Closed-form bounds for a C₁₃H₁₃ non-Kekulé triradical with one hexagon in the Hubbard model

The molecule is C₁₃H₁₃, with the SMILES [CH2]C(=C)c1ccccc1C=C([CH2])[CH2]. Its 13 carbons, numbered in that order, have one π orbital each, and the 13 bonds are 1–2–3, 4–5–…–12, 2–4, 4–9 and 11–13. The Hamiltonian is H = −t Σ hᵢⱼ + U Σ nᵢ↑nᵢ↓, where hᵢⱼ = Σσ (c†ᵢσ cⱼσ + h.c.) hops along a bond. Here t = 1 and U = 12, so energies are in units of t.

We bracket E₀, the lowest energy of this finite lattice model with 13 π electrons, from the bond graph and its spectrum. Working figures are rounded, while bounds come from interval arithmetic.

Bounds are rounded outwards (lower ones down, upper ones up), and working figures to the nearest. Gaps and percentages come from the printed bounds, and a percentage after “at least” is rounded down.

The graph is bipartite, with the eight atoms 1, 3, 4, 6, 8, 10, 12 and 13 on one sublattice and five on the other, so by Lieb's theorem the ground state has spin 3/2. Its adjacency matrix A has three zero eigenvalues, and the others are ±x, where y = x² solves y⁵ − 13y⁴ + 61y³ − 128y² + 118y − 38 = 0. So x = 2.30677, 1.79367, 1.58331, 1.11423 and 0.84451. Dropping the repulsion gives E₀ ≥ −2Σx ≥ −15.285.

Langer and Mattis's bound splits H − 39 by spin, into two copies of Tσ + 3Σsᵢ(nᵢσ − ½), where Tσ is one spin's hopping and sᵢ = 2nᵢ,−σ − 1 = ±1 is conserved. With s the diagonal matrix of those signs, each is at least −½tr√(A² + 9 − 3(As + sA)). Changing sign on one sublattice reverses only the last term, so by concavity it can be dropped:
E₀ ≥ 39 − tr√(A² + 9) ≈ 39 − 2(3.7843 + 3.4953 + 3.3922 + 3.2002 + 3.1166) − 3×3 = −3.9772, and the certified bound is E₀ ≥ −3.978.

Counting closed walks avoids the eigenvalues. From tr A² = 26, Jensen's inequality gives E₀ ≥ 39 − 13√(2 + 9) ≥ −4.117. The graph has 13 bonds, 17 two-bond paths, 19 three-bond paths, four three-armed stars and one 6-cycle, so tr A⁴ = 2×13 + 4×17 = 94 and tr A⁶ = 2×13 + 12×17 + 6×19 + 12×4 + 12×1 = 404. The Gauss rule with these moments of y = x² has nodes at the roots of 91y² − 468y + 278, 0.685 and 4.458, with weights 8.469 and 4.531. It can only overestimate √(y + 9), whose fourth derivative is negative, so E₀ ≥ −3.979, which recovers 99% of the 0.139 that Jensen lost.

For upper bounds, let the two spins fill the negative levels of −A with opposite staggered potentials ±Δ. At Δ = 5.8, with ω = √(x² + Δ²), each eigenvalue ±x contributes −x²/ω to the hopping energy and Δ/ω to the total staggered moment.

x | eigenvalues | ω | x²/ω | Δ/ω
2.30677 | 2 | 6.24189 | 0.85250 | 0.92921
1.79367 | 2 | 6.07102 | 0.52994 | 0.95536
1.58331 | 2 | 6.01223 | 0.41696 | 0.96470
1.11423 | 2 | 5.90606 | 0.21021 | 0.98204
0.84451 | 2 | 5.86116 | 0.12168 | 0.98957
0.00000 | 3 | 5.80000 | 0.00000 | 1.00000

The hopping energy is −4.26258, and the moment per atom is m = 0.972443. Each atom's double occupancy is (1 − mᵢ²)/4, and uneven moments only lower the total, so this spin-density wave's repulsion is at most 39(1 − m²) ≈ 2.11983, and E₀ ≤ −2.142. A self-consistent unrestricted determinant reaches −2.147, with |n↑ − n↓| = 0.99 (1, 3, 12, 13), 0.97 (5, 6, 7, 8, 10) and 0.96 (2, 4, 9, 11) on the atoms in brackets.

A product of singlets puts the six-electron ground state on the hexagon {4, 5, 6, 7, 8, 9} (at most −1.3998) and the two-electron one on 2–3 and 11–13 (6 − √40 = −0.3246 each), and leaves one electron on each of atoms 1, 10 and 12. The other five bonds average to zero, so E₀ ≤ −2.048.

With the unrestricted determinant, −3.978 ≤ E₀ ≤ −2.147, a gap of 85% of that state's binding energy from separate atoms. A matrix-product state of bond dimension 200 reaches −2.800, so at least 35% of that gap is on the upper side. The ground state is also a trial state at any other U′, with energy E₀ + (U′ − 12)D, where D = Σ⟨nᵢ↑nᵢ↓⟩. Langer and Mattis's bound is −6.375 at U′ = 6.5 and −1.794 at U′ = 28.5, so (−1.794 + 2.800)/16.5 ≤ D ≤ (−2.800 + 6.375)/5.5. The mean double occupancy D/13 therefore lies between 0.004 and 0.050.